Stability against breakup of charges (+2, +3, −1, −2, −2) of masses (3, 2, 2, 1, 1)

Five point charges move in continuous three-dimensional space, with H = Σ pᵢ²/2mᵢ + Σᵢ<ⱼ qᵢqⱼ/rᵢⱼ and ħ = 1. Particles 1 to 5 have charges +2, +3, −1, −2, −2 and masses 3, 2, 2, 1, 1. E is the bottom of the spectrum, at zero total momentum, with identical particles symmetric in space. Labels such as 13 name groups of particles. Is there a bound state, and by how much?

All bounds are rounded outwards (lower ones down, upper ones up), with T rounded up. Percentages come from the printed numbers and, except the first trial function's, are rounded down.

By the HVZ theorem the continuum starts at the lowest breakup into two fragments. A trial energy proves binding only against lower bounds on those. A fragment with no attraction counts as 0, and a pair with attraction −g/r and ν = 1/mᵢ + 1/mⱼ has −g²/(2ν). Triples are bounded below by a verified local energy (Barta) or by their pairs, and quadruples by a splitting into triples. Upper bounds come from Gaussians or from their own breakups. Rounded outwards:
13: g = 2, ν = 5/6, energy −2.4
14, 15: g = 4, ν = 4/3, energy −6
23: g = 3, ν = 1, energy −4.5
24, 25: g = 6, ν = 1.5, energy −12
123: [−4.5078, −4.5000], not shown to be below its pair 23
124, 125: [−12.0215, −12.0000], not shown to be below its pair 24
134, 135: [−6.0122, −6.0000], not shown to be below its pair 14
145: [−6.3200, −6.2742], at least 4.5% below its pair 14
234, 235: [−12.9807, −12.9466], at least 7.8% below its pair 24
245: [−15.5754, −15.5336], at least 29% below its pair 24
1234, 1235: [−14.4776, −14.4000]
1245: [−20.9472, −18.9525]
1345: [−7.2131, −6.2742]
2345: [−15.8227, −15.5336]

The breakups, up to symmetry, are:
fragments | their charges | energy
1245 + 3 | +1, −1 | [−20.9472, −18.9525]
234 + 15 | 0, 0 | [−18.9807, −18.9466]
134 + 25 | −1, +1 | [−18.0122, −18.0000]
245 + 13 | −1, +1 | [−17.9754, −17.9336]
2345 + 1 | −2, +2 | [−15.8227, −15.5336]
1234 + 5 | +2, −2 | [−14.4776, −14.4000]
124 + 35 | +3, −3 | [−12.0215, −12.0000]
145 + 23 | −2, +2 | [−10.8200, −10.7742]
1345 + 2 | −3, +3 | [−7.2131, −6.2742]
123 + 45 | +4, −4 | [−4.5078, −4.5000]
345 + 12 | −5, +5 | 0
The threshold is in [−20.9472, −18.9525]. If the lowest breakup has oppositely charged fragments, their 1/r tail binds them. So it's enough to get below the breakups whose fragments aren't oppositely charged, which lie at or above −18.9807 (234 + 15).

A first trial function is exp(−Σ aᵢⱼrᵢⱼ²), with a₁₃ = 1.4, a₁₄ = a₁₅ = 0.27, a₂₃ = 0.15, a₂₄ = a₂₅ = 2.6 and the rest zero. Its kinetic energy is (3/2)Σaν ≈ (3/2)(1.4 × 5/6 + 2 × 0.27 × 4/3 + 0.15 × 1 + 2 × 2.6 × 1.5) ≈ 14.76. Each ⟨1/r⟩ is √(8/(πΩ)), where Ω is the pair's resistance in a network of conductances aᵢⱼ: Ω₁₂ = 1.601, Ω₁₃ = 0.6602, Ω₁₄ = Ω₁₅ = 1.662, Ω₂₃ = 1.951, Ω₂₄ = Ω₂₅ = 0.3626, Ω₃₄ = Ω₃₅ = 2.042, Ω₄₅ = 0.6969. The potential energy is 6 × 1.261 − 2 × 1.964 − 8 × 1.238 − 3 × 1.142 − 12 × 2.650 + 4 × 1.117 + 4 × 1.912 ≈ −29.38. The total, about −14.62, is 30% short of −20.9472.

Sums of such Gaussians, symmetrized and with every aᵢⱼ locally optimized as a random search adds terms, under a growing cap on their widths, give in ball arithmetic the upper bounds U. Margins are relative, and rounded down.
Gaussians | U | margin below −20.9472 | below −18.9525 (no proof) | seconds
1 | −16.27 | −22.4% | −14.2% | 0.03
4 | −18.62 | −11.2% | −1.76% | 0.2
12 | −19.73 | −5.82% | 4.10% | 0.6
35 | −20.1221 | −3.94% | 6.17% | 1.8
100 | −20.2164 | −3.49% | 6.66% | 4.9
300 | −20.2355 | −3.40% | 6.76% | 22

U first passes −18.9807 with 12 Gaussians, so the system is bound. But U doesn't get below −20.9472, so no least binding energy is proved. A separate splitting of H into triples gives E ≥ −25.152, so the binding energy is at most 6.20.

In the last trial state (⟨1/r⟩ is rounded so as to raise the energy, and ⟨r⟩ is uncertified):
pairs | qᵢqⱼ | ⟨1/r⟩ | ⟨r⟩ | ⟨r⟩ of the pair alone
12 | +6 | 1.6192 | 0.758 | –
13 | −2 | 1.8522 | 0.795 | 0.625
14, 15 | −4 | 2.1931 | 0.677 | 0.500
23 | −3 | 1.8524 | 0.815 | 0.500
24, 25 | −6 | 3.0157 | 0.538 | 0.375
34, 35 | +2 | 1.4664 | 0.908 | –
45 | +4 | 1.7363 | 0.761 | –
Its potential energy is thus V ≤ −40.468, and its kinetic energy is found to be T ≤ 5.0868/m₁ + 9.9521/m₂ + 2.5229/m₃ + 6.1513/m₄ + 6.1513/m₅. For other masses the same state, best dilated, gives E ≤ −V²/(4T). That proves binding if it's below each breakup whose fragments don't have opposite charges, since a 1/r tail binds any that do. For a fragment of three or more, lighter particles keep the lower bound, and ones f times as heavy at worst multiply it by f. For example:
change | T | E ≤ | those breakups ≥ | verdict
m₁ × 0.8 | 20.660 | −19.816 | −18.628 (14 + 235) | bound
m₁ × 1.25 | 19.897 | −20.576 | −19.297 (14 + 235) | bound
m₂ × 0.8 | 21.480 | −19.060 | −18.981 (14 + 235) | bound
m₂ × 1.25 | 19.241 | −21.278 | −22.226 (14 + 235) | undecided
m₃ × 0.8 | 20.552 | −19.920 | −18.981 (14 + 235) | bound
m₃ × 1.25 | 19.984 | −20.487 | −22.226 (14 + 235) | undecided
m₄ × 0.8 | 21.774 | −18.802 | −18.981 (15 + 234) | undecided
m₄ × 1.25 | 19.006 | −21.541 | −22.226 (15 + 234) | undecided
m₄ and m₅ × 0.8 | 23.312 | −17.562 | −18.034 (14 + 235) | undecided
m₄ and m₅ × 1.25 | 17.776 | −23.031 | −23.285 (14 + 235) | undecided